Sturmian bounds for H₈⁷⁺ as a centred heptagon

Nucleus 1 (charge 1) is at (0,0,0); nuclei 2–8 (charge 1) are at height z = 0, 2 from the z axis, at azimuths 0°, 360/7°, …, 2160/7°. They are held fixed. An electron in ℝ³, at distances r₁, …, r₈ from them, has H = −½Δ − 1/r₁ − … − 1/r₈ in atomic units. We enclose its ground energy E.

Bounds are rounded outwards (lower ones down, upper ones up), and the ratios Mv/v up for E's lower bound and down for its upper one. Gaps and percentages of −E come from the printed bounds.

The point group D₇h makes the sites within {2–8} equivalent. The table gives the distances Rᵢⱼ, the potential of the other charges Zⱼ, and ⟨H⟩ (rounded up) in each nucleus's own 1s orbital. Distances, overlaps and matrices are shown rounded, but used unrounded.
site | to 1 | to 2 | to 3 | to 4 | to 5 | to 6 | to 7 | to 8 | Σ Zⱼ/Rᵢⱼ | 1s energy
1 | 0 | 2 | 2 | 2 | 2 | 2 | 2 | 2 | 3.50 | −3.80
2 | 2 | 0 | 1.74 | 3.13 | 3.90 | 3.90 | 3.13 | 1.74 | 2.80 | −3.17
Site 1 gives E ≤ −3.80, and merging all 8 units of charge gives E ≥ −32.

In the inner product of −½Δ + k²/2, k/rᵢ = Σₙ Pᵢₙ/n, where Pᵢₙ projects on the n² Sturmians of shell n about site i (hydrogen orbitals, all with exponent k). So H ≥ −k²/2 exactly when K = Σ ZᵢPᵢₙ/n is at most k (Birman–Schwinger). Past shell N, replacing 1/n by 1/(N+1) raises K and gives a lower bound on E, while replacing it by 0 gives an upper bound. As Σₙ Pᵢₙ = 1, either leaves a finite matrix.

For N = 1, K ≤ 4 + ½Σ ZᵢPᵢ₁, and that sum's nonzero eigenvalues are those of Mᵢⱼ = S(Rᵢⱼ)Zⱼ, with the overlap S(R) = (1+kR)e^(−kR). For a positive v, the top one lies between the least and greatest (Mv)ᵢ/vᵢ (Collatz–Wielandt). At k = 4.6, S(1.74) = 0.0031, S(2) = 0.0010 and the rest are under 0.0005. With v = 1 the greatest ratio is 1.008. So K ≤ 4 + 1.008/2 ≤ 4.6, and E ≥ −10.58.
For the upper bound, K ≥ Σ ZᵢPᵢ₁. At k = 1.68, S(1.74) = 0.212, S(2) = 0.151, S(3.13) = 0.033 and S(3.90) = 0.011. Here are M, with its columns summed over equivalent sites, and a v:
M | 1 | 2–8 | v | Mv/v
1 | 1 | 1.060 | 3 | 1.706
2 | 0.151 | 1.511 | 2 | 1.738
So K reaches 1.706 ≥ 1.68, and E ≤ −1.4112.

For N = 2, K ≤ 8/3 + Σ Zᵢ(2Pᵢ₁/3 + Pᵢ₂/6). The ground state is positive, hence symmetric, which leaves 5 functions: the 1s, the 2s and the 2p that points away from the centroid, each summed over equivalent sites and divided by the root of their number. With w = kR, overlaps along a bond are e^(−w) times −2w²/3 (1s, 2s), 1+w−2w²/3+w³/3 (2s, 2s), 2w(1+w)/3 (1s, facing 2p), w(1+w−w²)/3 (2s, facing 2p), 1+w−w³/3 (parallel 2pσ) and 1+w+w²/3 (2pπ). At k = 3.4, let G be the Gram matrix, and d be 3.4 − 8/3 divided by 2Zᵢ/3 or Zᵢ/6. Then G ≤ diag(d) proves K ≤ k.
G | 1s on 1 | 2s on 1 | 1s on 2–8 | 2s on 2–8 | 2p on 2–8 | d
1s on 1 | 1.000 | 0.000 | 0.023 | −0.091 | −0.104 | 1.1
2s on 1 | 0.000 | 1.000 | −0.091 | 0.241 | 0.257 | 4.4
1s on 2–8 | 0.023 | −0.091 | 1.038 | −0.131 | −0.068 | 1.1
2s on 2–8 | −0.091 | 0.241 | −0.131 | 1.304 | 0.146 | 4.4
2p on 2–8 | −0.104 | 0.257 | −0.068 | 0.146 | 1.161 | 4.4
diag(d) − G has the positive pivots 0.100, 3.40, 0.0539, 2.53 and 2.81, so E ≥ −5.78.

More shells, with k tuned, give these bounds in interval arithmetic. Only functions invariant under D₇h are needed, as the ground state is positive.
N | functions | tail 8/(N+1) | lower | upper | gap/(−E) | time
1 | 2 | 4 | −10.2 | −1.4 | 219% | 20 ms
2 | 5 | 8/3 | −5.71 | −2.23 | 87% | 20 ms
3 | 11 | 2 | −4.42 | −2.97 | 36% | 10 ms
4 | 19 | 8/5 | −4.12 | −3.55 | 14% | 10 ms
6 | 46 | 8/7 | −4.032 | −3.971 | 1.5% | 20 ms
8 | 91 | 8/9 | −4.021 | −3.999 | 0.55% | 20 ms
12 | 254 | 8/13 | −4.0152 | −4.0090 | 0.15% | 70 ms
16 | 543 | 8/17 | −4.0140 | −4.0113 | 0.067% | 0.3 s
20 | 996 | 8/21 | −4.0136 | −4.0121 | 0.037% | 1.3 s
From N = 12 to 20 the gap falls like N^−2.8. The upper bound passes site 1's −3.80 by N = 6. An uncertified Ritz calculation in 344 Gaussians gives −4.0129.

A cut only misprices the weight beyond it. Here, uncertified, are the N = 20 trial state's weights ⟨Pᵢₙ⟩ in percent, the Gaussians' ⟨1/rᵢ⟩ = −∂E/∂Zᵢ, and the same derivative of the N = 2 lower bound.
site | n=1 | 2 | 3 | 4 | 5 | 6 | n>6 | ⟨1/rᵢ⟩ | at N=2
1 | 39.2 | 35.5 | 18.0 | 5.6 | 0.8 | 0.2 | 0.7 | 1.08 | 1.51
2 | 4.3 | 12.1 | 24.6 | 29.5 | 18.9 | 6.6 | 4.0 | 0.521 | 1.29
So ⟨−½Δ⟩ ≈ −4.013 + 1.08 + 7×0.521 ≈ 0.71. Cutting only some sites from 16 shells to 2 drops the lower bound from −4.014 to −5.594 for {2–8} (39% of −E) and −4.030 for {1} (0.40%).

Changing the charge of {2–8}, at N = 16:
charge | E
0.25 | [−1.3484, −1.3472]
0.5 | [−2.2210, −2.2195]
0.75 | [−3.1099, −3.1080]
1 | [−4.0140, −4.0113]
1.25 | [−4.9352, −4.9306]
1.5 | [−5.8776, −5.8689]
E is concave in it, with slope −7⟨1/r₂⟩. So the chords from 1 to 0.75 and 1.25 prove 0.51 ≤ ⟨1/r₂⟩ ≤ 0.528.